Two-mode Rabi model with a cross-Kerr term: which of two sectors lies lower

A doublet (σz = ±1, σ₊ = σ₋† = |↑⟩⟨↓|) couples to untruncated oscillators a and b. In units of a's quantum,
H = a†a + b†b + 0.5σz + 0.1a†a b†b + 0.1(ab + a†b†)(σ₊ + σ₋).
E₁ is the lowest energy among the states that H connects to |0,0,↑⟩ (no quanta in a, none in b), and E₂ the same for |0,1,↓⟩. Enclose E₂ − E₁.

Bounds are rounded outwards (lower ones down, upper ones up), and pivots are rounded down. Gaps come from the printed numbers.

First sector. abσ₋ annihilates |0,0,↑⟩, and a†b†σ₋ and a†b†σ₊ alternately generate |0,0,↑⟩, |1,1,↓⟩, |2,2,↑⟩, |3,3,↓⟩, |4,4,↑⟩, …. In this chain d(n) = ⟨n|H|n⟩ and β(n) = ⟨n−1|H|n⟩², counting sites from 0.
|2j,2j,↑⟩: d(2j) = 2j + 2j + 0.5 + 0.1(2j)² = 0.4j² + 4j + 0.5, β(2j) = 0.01(2j)².
|2j+1,2j+1,↓⟩: d(2j+1) = (2j+1) + (2j+1) − 0.5 + 0.1(2j+1)² = 0.4j² + 4.4j + 1.6, β(2j+1) = 0.01(2j+1)².
Thus d = 0.5, 1.6, 4.9, 6.4, 10.1, 12, 16.1, 18.4, … and β = 0, 0.01, 0.04, 0.09, 0.16, 0.25, 0.36, 0.49, ….

Second sector. abσ₊ annihilates |0,1,↓⟩, and a†b†σ₊ and a†b†σ₋ alternately generate |0,1,↓⟩, |1,2,↑⟩, |2,3,↓⟩, |3,4,↑⟩, |4,5,↓⟩, ….
|2j,2j+1,↓⟩: d(2j) = 2j + (2j+1) − 0.5 + 0.1(2j)(2j+1) = 0.4j² + 4.2j + 0.5, β(2j) = 0.01(2j+1)(2j).
|2j+1,2j+2,↑⟩: d(2j+1) = (2j+1) + (2j+2) + 0.5 + 0.1(2j+1)(2j+2) = 0.4j² + 4.6j + 3.7, β(2j+1) = 0.01(2j+2)(2j+1).
Thus d = 0.5, 3.7, 5.1, 8.7, 10.5, 14.5, 16.7, 21.1, … and β = 0, 0.02, 0.06, 0.12, 0.2, 0.3, 0.42, 0.56, ….

In the first sector, ψ = (10, −1) has Σψ² = 101 and Σdψ² = 50 + 1.6 = 51.6, and the links subtract 2(10√0.01) ≥ 2, so ⟨H⟩ ≤ (51.6 − 2)/101 ≤ 0.4911. For any weight q > 0, a link can lower the energy by at most qψ(n)² + (β/q)ψ(n−1)², by a completed square. So H ≥ diag R, with R(n) = d(n) − q(n) − β(n+1)/q(n+1) and q(0) = 0. In the second sector, q(2j) = 1.25(2j+1) and q(2j+1) = 1.25(2j+2) give, for n ≥ 1,
R(2j) = 0.4j² + 4.2j + 0.5 − 1.25(2j+1) − 0.008(2j+1) = 0.4j² + 1.684j − 0.758,
R(2j+1) = 0.4j² + 4.6j + 3.7 − 1.25(2j+2) − 0.008(2j+2) = 0.4j² + 2.084j + 1.184.
Beyond site 3, R(n) ≥ R(4) = 4.21 ≥ x = 0.4936, so there the pivots of H − x, eliminated inwards by p(n) = d(n) − x − β(n+1)/p(n+1), are at least q(n). From q(4) = 6.25, rounding down:
p(3): 8.2064 − 0.2/6.25 → 8.1744
p(2): 4.6064 − 0.12/8.1744 → 4.5917
p(1): 3.2064 − 0.06/4.5917 → 3.1933
p(0): 0.0064 − 0.02/3.1933 → 0.0001
All are positive, so E₂ ≥ 0.4936 > 0.4911 ≥ E₁.

Conversely, for E₂, ψ = (20, −1) has Σψ² = 401 and Σdψ² = 200 + 3.7 = 203.7, and the links subtract 2(20√0.02) ≥ 5.656, so ⟨H⟩ ≤ (203.7 − 5.656)/401 ≤ 0.4939. For E₁, q(2j) = 2j and q(2j+1) = 2j+1 give
R(2j) = 0.4j² + 4j + 0.5 − 2j − 0.01(2j+1) = 0.4j² + 1.98j + 0.49,
R(2j+1) = 0.4j² + 4.4j + 1.6 − (2j+1) − 0.01(2j+2) = 0.4j² + 2.38j + 0.58.
Beyond site 3, R(n) ≥ R(4) = 6.05 ≥ x = 0.4908, and from q(4) = 4:
p(3): 5.9092 − 0.16/4 → 5.8692
p(2): 4.4092 − 0.09/5.8692 → 4.3938
p(1): 1.1092 − 0.04/4.3938 → 1.1
p(0): 0.0092 − 0.01/1.1 → 0.0001
Hence 0.0025 ≤ E₂ − E₁ ≤ 0.4939 − 0.4908 = 0.0031.

With more digits, and the two gaps' sum relative to the splitting of about 0.00283:
last site kept | E₁ | E₂ | both gaps/splitting | decided | time
1 | [0.49081, 0.49099] | [0.493730, 0.493763] | 0.075 | yes | 7 ms
2 | [0.49090873, 0.49090925] | [0.49373663, 0.49373677] | 2.3e-4 | yes | 7 ms
3 | [0.4909089850, 0.4909089868] | [0.4937366824, 0.4937366829] | 8.1e-7 | yes | 8 ms
So 0.0028276956 ≤ E₂ − E₁ ≤ 0.0028276979 from the last row, against 0 without the coupling. The last row's upper states have ⟨a†a⟩ ≈ 0.00823, ⟨b†b⟩ ≈ 0.00823 and ⟨σz⟩ ≈ 0.984, against ⟨a†a⟩ ≈ 0.00197, ⟨b†b⟩ ≈ 1.00 and ⟨σz⟩ ≈ −0.996 (uncertified).

With the couplings scaled by λ:
λ | E₂ − E₁
0.25 | [0.000177, 0.000178]
0.5 | [0.000709, 0.000710]
0.75 | [0.00159, 0.00160]
1 | [0.00282, 0.00283]
1.25 | [0.00440, 0.00441]
1.5 | [0.00632, 0.00633]
2 | [0.0111, 0.0112]